Six quantum particles joined as a network of 6 bonds: bounds from springs

Six distinguishable particles of mass 1, except that number 6 has mass 10, move in the two-dimensional continuum at zero total momentum. They are bonded along 13, 24, 35, 36, 45, 46, and H = Σpᵢ²/2mᵢ + Σ_bonds v(r), with ħ = 1. Bound the ground-state energy E for v = ln r and v = r⁴.

Bounds are rounded outwards (lower ones down, upper ones up), and the constants in their formulas in the safe direction. Percentages come from the printed numbers.

If the kinetic energy is at least Σap², with each p conjugate to its bond, then E is at least the sum of the lowest levels e(a) of ap² + v. The naive split divides each particle's 1/2m equally among its bonds. Any springs kr²/2 on the bonds give a split that wastes nothing: if their ground state has ⟨r²⟩ = D on a bond, then a = kD²/2 and p = Σₗ⟨rₗ·r⟩pₗ/⟨r²⟩ (optimized Hall–Post). In the tables D, a and e are rounded down in turn, and sums count each bond of a row. For k = 1 the normal modes' z = ω² solve (z² − 4z + 2)(5z³ − 31z² + 45z − 15) = 0, and are 0.479, 0.586, 1.47, 3.41, 4.25, so Σω = ΣD ≈ 6.58.
bonds | naive a | D | a
13, 24 | 1/2 + 1/6 = 2/3 | 1.31685 | 0.86704
35, 45 | 1/6 + 1/4 = 5/12 | 1.16385 | 0.67727
36, 46 | 1/6 + 1/40 = 23/120 | 0.80939 | 0.32755

For v = ln r, scaling gives e(a) ≥ 0.526508 + (ln a)/2. The best springs obey k ∝ 1/D, solved by iteration (0.06 s) and rounded.
bond | naive e | e at k = 1 | tuned k | D | a | e
13 (×2) | 0.3237 | 0.4551 | 0.46 | 1.89506 | 0.82598 | 0.4309
35 (×2) | 0.0887 | 0.3316 | 0.6 | 1.44868 | 0.62960 | 0.2951
36 (×2) | −0.2995 | −0.0316 | 1 | 0.87203 | 0.38021 | 0.0429
Summing over bonds gives E ≥ 0.2258 (naive), 1.5102 (k = 1) and 1.5378 (tuned k). Parabolas α + 1.32 kr²/2 that touch v lie above it, so envelope theory gives Σα + Σω ≤ −2.5455 + 5.2260 × √1.32, and E ≤ 3.4588. A Gaussian with variances sD has ⟨H⟩ ≤ 1.3065/s + 3 ln s + 1.2208, so E ≤ 1.7271 at s = 0.435. Write it as exp(−ρ²/4s). Any function of this hyperradius ρ sees at most −0.52260∇² + 6 ln ρ − 5.3769 in 10 dimensions, the operator that reproduces those terms, so E ≤ 1.6787. A sum of 50 Gaussians reaches 1.5881 (12 s).
Thus 1.5378 ≤ E ≤ 1.5881. Relative to ⟨T⟩ = 3, the three splits fall short by 45%, 2.6% and 1.7%, and the envelope misses by 62%. Tuning the springs closes 35% of the gap left at k = 1.

For v = r⁴, scaling gives e(a) ≥ 2.34482 a^(2/3). The best springs obey k ∝ D, solved by iteration (0.05 s) and rounded.
bond | naive e | e at k = 1 | tuned k | D | a | e
13 (×2) | 1.789 | 2.1320 | 1 | 1.32797 | 0.88175 | 2.1561
35 (×2) | 1.308 | 1.8083 | 0.93 | 1.22879 | 0.70211 | 1.8523
36 (×2) | 0.779 | 1.1141 | 0.7 | 0.92577 | 0.29996 | 1.0507
Summing over bonds gives E ≥ 7.752 (naive), 10.1088 (k = 1) and 10.1182 (tuned k). Parabolas α + 3.04 kr²/2 that touch v lie below it, so envelope theory gives Σα + Σω ≥ −2.721 + 6.237 × √3.04, and E ≥ 8.153. A Gaussian with variances sD has ⟨H⟩ ≤ 1.5594/s + 66.089 s², so E ≤ 10.276 at s = 0.228. Functions of its hyperradius see at most −0.62376∇² + 0.55075 ρ⁴ in 10 dimensions, so E ≤ 10.220. A sum of 50 Gaussians reaches 10.147 (3.1 s).
Thus 10.1182 ≤ E ≤ 10.147. Relative to the best upper bound, the three splits fall short by 24%, 0.38% and 0.28%, and the envelope misses by 20%. Tuning the springs closes 25% of the gap left at k = 1.